Slowest relaxation of a stirred mixture of 3 species

N particles react by
2A ⇌ A + B, k = 1 forward, 2 back
A + C ⇌ B + C, k = 1 forward, 2 back
at rates k·nn′/N, or k·n(n − 1)/N for like reactants. Bound the master equation's least nonzero decay rate Δ, over all compositions, as N → ∞.

All bounds are rounded outwards (lower ones down, upper ones up). The percentage width comes from the printed bounds.

Write dp/dt = −Hp/N. Detailed balance holds at A:B:C = 2:1:2, so H is similar to a sum of positive terms hᵢⱼ, one for each pair of particles. It conserves n(C). Two particles: H = [[2,−2], [−2,2]] on AA,AB; H = [[1,−2], [−1,2]] on AC,BC; and H = 0 on any other pair. So a pair term has norm 4.

Upper bounds. The fractions obey a′ = −a² + 2ab − ac + 2bc, b′ = a² − 2ab + ac − 2bc, c′ = 0. Near an equilibrium, linear observables are eigenfunctions up to an error of order 1/√N, so each nonzero eigenvalue x of the linearized dynamics is at least Δ. Among the species present, its matrix is minus the Jacobian. For absent species it is instead minus the rate matrix of one such particle in that background, which counts as lost when a reaction leaves two of them. A search for equilibria with low x gave these examples. By composition A:B:C,
0:1:0 has [[2,0,0], [0,0,0], [0,0,2]], x(x − 2)² = 0, so Δ ≤ 2.
0:0:1 has [[1,−2,0], [−1,2,0], [0,0,0]], x²(x − 3) = 0, so Δ ≤ 3.
2:1:0 has [[2,−4,0], [−2,4,0], [0,0,0]]/3, x²(x − 2) = 0, so Δ ≤ 2.
6:3:1 has [[7,−14,0], [−7,14,0], [0,0,0]]/10, x²(10x − 21) = 0, so Δ ≤ 21/10.
2:1:2 has [[4,−8,0], [−4,8,0], [0,0,0]]/5, x²(5x − 12) = 0, so Δ ≤ 12/5.
2:1:4 has [[6,−12,0], [−6,12,0], [0,0,0]]/7, x²(7x − 18) = 0, so Δ ≤ 18/7.

Lower bounds. H² sums products of pair terms that coincide (≥ 0), share one particle (T) or are disjoint (R ≥ 0). If T + tR ≥ κH for n particles and some fixed t, averaging over the n-subsets of N particles gives T + tR(n − 3)/(N − 3) ≥ κH(N − 2)/(n − 2). For large N the left side is at most H², so Δ ≥ κ/(n − 2). For n = 3, κ is the least generalized eigenvalue away from the zero mode. On the classes of connected states on which H acts:
AAA,AAB,ABB: H = [[6,−4,0], [−6,6,−4], [0,−2,4]], T = [[36,−32,16], [−48,44,−24], [12,−12,8]], κ² − 8κ + 4 = 0, κ = 4 − 2√3
AAC,ABC,BBC: H = [[4,−4,0], [−4,5,−4], [0,−1,4]], T = [[18,−22,16], [−22,28,−24], [4,−6,8]], 2κ² − 13κ + 10 = 0, κ = (13 − √89)/4
ACC,BCC: H = [[2,−4], [−2,4]], T = [[6,−12], [−6,12]], κ = 3
So Δ ≥ 0.535.
For n = 4, t = 1, κ is the least generalized eigenvalue away from the zero mode. On the classes of connected states on which H acts:
AAAA,AAAB,AABB,ABBB: H = [[12,−6,0,0], [−12,12,−8,0], [0,−6,10,−6], [0,0,−2,6]], T + R = [[168,−120,48,0], [−240,216,−144,48], [72,−108,120,−72], [0,12,−24,24]], (κ − 8)(κ² − 20κ + 24) = 0, κ = 10 − 2√19
AAAC,AABC,ABBC,BBBC: H = [[9,−6,0,0], [−9,10,−8,0], [0,−4,9,−6], [0,0,−1,6]], T + R = [[102,−92,48,0], [−138,150,−124,48], [36,−62,88,−72], [0,4,−12,24]], 6κ³ − 143κ² + 862κ − 1192 = 0, κ = 1.978
AACC,ABCC,BBCC: H = [[6,−6,0], [−6,8,−8], [0,−2,8]], T + R = [[52,−64,48], [−64,90,−104], [12,−26,56]], 3κ² − 47κ + 146 = 0, κ = (47 − √457)/6
ACCC,BCCC: H = [[3,−6], [−3,6]], T + R = [[18,−36], [−18,36]], κ = 6
So Δ ≥ 0.641.

Lower bounds on Δ as n grows. Knabe's version uses only the n-particle gap ε and the pair term's norm, and the other columns are κ/(n − 2):
n | largest matrix | gap ε of H ≥ | Knabe (ε − 4)/(n − 2) | t = 0 | t = 1 | t = 100 | seconds
3 | 3 | 4 | none | 0.535 | 0.535 | 0.535 | 0.03
4 | 4 | 5.174 | 0.587 | 0.535 | 0.641 | 0.985 | 0.04
5 | 5 | 6.234 | 0.744 | 0.535 | 0.744 | 1.33 | 0.04
7 | 7 | 8.732 | 0.9464 | 0.535 | 0.9465 | 1.74 | 0.06
10 | 10 | 13.8 | 49/40 | 0.535 | 1.225 | 1.943 | 0.08
15 | 15 | 24.47 | 1.57 | 0.535 | 1.57 | 1.9931 | 0.1
25 | 25 | 45.64 | 1.81 | 0.535 | 1.81 | 1.9981 | 0.2

So 1.9981 ≤ Δ ≤ 2, a width of 0.095% of the upper bound. A worst state (uncertified) at n = 25, t = 100 has mean composition 35:65:≈0%, against 67:33:0% for the nearest tied best equilibrium above.